TM gap above band 1 of a centred rectangular photonic crystal of square rods, with plane group cm

Light in the plane of an infinite crystal obeys −∇²E = (2πν)² εE, for the field perpendicular to the plane, where ν is 1 over the vacuum wavelength. The cell is spanned by perpendicular vectors of lengths 1 and 1.5, with the extra translation (1/2, 1/2). With centres in fractional coordinates, ε = 12 in squares of side 0.08 (parallel to the axes) centred at (0.2, 0.7) and (0.3, 0.2); ε = 12 in a square of side 0.12 (parallel to the axes) centred at (0, 1/2); and ε = 1 elsewhere. Bound max ν₁(k) and min ν₂(k) over the Brillouin zone.

Bounds, including that on |k|, are rounded outwards (lower ones down, upper ones up). So are the percentages that bound gap/midgap, which come from the printed bounds on ν.

Wave vectors are listed in the reciprocal basis, so exp(2πi G·r) is periodic for integers G = (h, j) with h + j even, and |G|² = h² + (4/9)j². The squares fill f = 4×0.08²/1.5 ≈ 0.01707 and 2×0.12²/1.5 ≈ 0.01920 of the cell. So ε has mean 1.399 and Fourier coefficients 11 × Σ f F S, where F is the product of sin x/x at x = π × side × each Cartesian component of G, and S is the mean of exp(−2πi G·r) over the centres. These are the first few, with each entry calculated from unrounded values:

G | G² | F | S | coefficient
(1, 1) | 13/9 | 0.985, 0.966 | −0.095 + 0.294i, −1 | −0.222 + 0.054i
(0, 2) | 16/9 | 0.981, 0.958 | −0.809 − 0.588i, 1 | 0.053 − 0.108i
(2, 0) | 4 | 0.958, 0.908 | −0.809, 1 | 0.046
(1, 3) | 5 | 0.948, 0.887 | 0.25 − 0.182i, −1 | −0.143 − 0.032i
(2, 2) | 52/9 | 0.941, 0.870 | 0.655 + 0.476i, 1 | 0.299 + 0.084i
(0, 4) | 64/9 | 0.927, 0.840 | 0.309 + 0.951i, 1 | 0.231 + 0.165i
(3, 1) | 85/9 | 0.904, 0.792 | 0.25 − 0.769i, −1 | −0.125 − 0.131i

Write [g] for a function's matrix in the kept plane waves. Ritz's method, with [ε], gives upper bounds. By Cauchy–Schwarz, multiplication by a positive g is at least the operator that is [1/g]⁻¹ on those waves and 0 on the rest. Apply that to g = c − ε, with a constant c > 12. The omitted waves then decouple and see ε = c. So replacing [ε] by c − [1/g]⁻¹ gives lower bounds, so long as each omitted wave has |k + G|² ≥ cν².

For example, at k = (1/2, 1/2) keep the two waves with |k + G|² = 13/36, the next having 1.25. The better standing wave puts 0.03627 + 0.02075 of its square in the squares, so its Ritz value is ν² ≈ (13/36)/(0.05702×12 + 0.94298×1), and ν₁ ≤ 0.472. For ν = 0.298, c ≈ 14.076, and the replacement's larger eigenvalue is c − 1/(0.05702×0.481696 + 0.94298×0.0764760) ≈ 4.0340, at most |k|²/ν² ≈ 4.0664. So ν₁ ≥ 0.298 there.

Symmetry and time reversal leave 1/4 of the zone, a quadrilateral with corners Γ = (0, 0), (0, 1), (13/18, 0) and (5/18, 1). There |k| ≤ 0.7223, so c = (least omitted |G| − 0.7223)²/0.79², rounded down, serves up to ν = 0.79. Where a coarse search puts the edges:

waves | next G² | c | ν₁ at (5/24, 1) | ν₂ at (1/2, 1/2) | time
17 | 64/9 | 6.05 | ≤ 0.525, no lower bound | ≤ 0.549, no lower bound | 4 ms
43 | 20 | 22.5 | [0.471, 0.515] | [0.514, 0.546] | 12 ms
133 | 541/9 | 79.2 | [0.5060, 0.5104] | [0.5404, 0.5436] | 0.1 s
347 | 149 | 211 | [0.5090, 0.5101] | [0.54255, 0.54316] | 1.0 s

With 347 waves, the symmetry points and corners have:

k | vacuum ν² | ν₁ | ν₂
Γ | 0, 13/9 (×4) | [0.000, 0.001] | [0.738, 0.741]
(1/2, 1/2) | 13/36 (×2) | [0.449, 0.451] | [0.542, 0.544]
(0, 1) | 4/9 (×2) | [0.500, 0.502] | [0.565, 0.567]
(13/18, 0) | 0.52 (×3) | [0.507, 0.509] | [0.605, 0.607]

The quadratic form is convex in k. So on a triangle, the top Ritz value in the centre's lowest state is greatest at a corner, and bounds ν₁ from above. Five triangles give ν₁ ≤ 0.5830:

corners | its ν there
Γ, (0, 1), (5/18, 1) | 0.1050, 0.5397, 0.5830
Γ, (13/36, 0), (1/2, 1/2) | 0.0424, 0.3011, 0.4983
Γ, (1/2, 1/2), (5/36, 1/2) | 0.0418, 0.4984, 0.3012
(5/36, 1/2), (1/2, 1/2), (5/18, 1) | 0.3299, 0.4728, 0.5605
(13/36, 0), (13/18, 0), (1/2, 1/2) | 0.3297, 0.5574, 0.4731

For ν₂, take the lower-bound form, replace it by its tangent in k at the centre, and add a large penalty, of rank one, on its own lowest state there. The least eigenvalue is then at most ν₂², and concave in k, so it's least at a corner. Five triangles give ν₂ ≥ 0.4723:

corners | its ν there
Γ, (0, 1), (5/18, 1) | 0.6827, 0.5070, 0.5171
Γ, (13/36, 0), (1/4, 1/4) | 0.7291, 0.6799, 0.6834
Γ, (1/2, 1/2), (5/18, 1) | 0.6919, 0.4723, 0.5009
(1/4, 1/4), (13/36, 0), (1/2, 1/2) | 0.6825, 0.6797, 0.4815
(13/36, 0), (13/18, 0), (1/2, 1/2) | 0.6635, 0.5737, 0.4884

Now bisect the worst cell repeatedly, each half keeping its parent's bound if that is better.

triangles | max ν₁ ≤ | min ν₂ ≥ | gap/midgap ≥ | time
2 + 2 | 0.5883 | 0.4461 | not proved | 0.7 s
5 + 5 | 0.5830 | 0.4723 | not proved | 2.0 s
20 + 20 | 0.5273 | 0.5228 | not proved | 8.6 s
80 + 80 | 0.5107 | 0.5420 | 5.9% | 35 s
240 + 240 | 0.5107 | 0.5425 | 6.0% | 100 s

So 0.5107 < ν < 0.5425 has no TM mode. Conversely ν₁ ≥ 0.5095 at (15/64, 1) and ν₂ ≤ 0.54316 at (1/2, 1/2), which encloses both edges and limits the ratio to 6.4%. Before rounding, the cutoff's uncertainty in those two levels makes up nearly all of the enclosures' combined width. Those two Ritz states hold 62% and 25% of their electric energy where ε = 12.

TE modes fill this gap: band 1 runs from 0 at Γ to above 0.68 at (13/18, 0).

With 149 waves and other sizes:

side | max ν₁ | min ν₂
0.05, 0.09 | [0.575, 0.586] | [0.573, 0.580]
0.07, 0.11 | [0.525, 0.536] | [0.550, 0.558]
0.09, 0.13 | [0.482, 0.490] | [0.522, 0.529]
0.11, 0.15 | [0.443, 0.450] | [0.491, 0.497]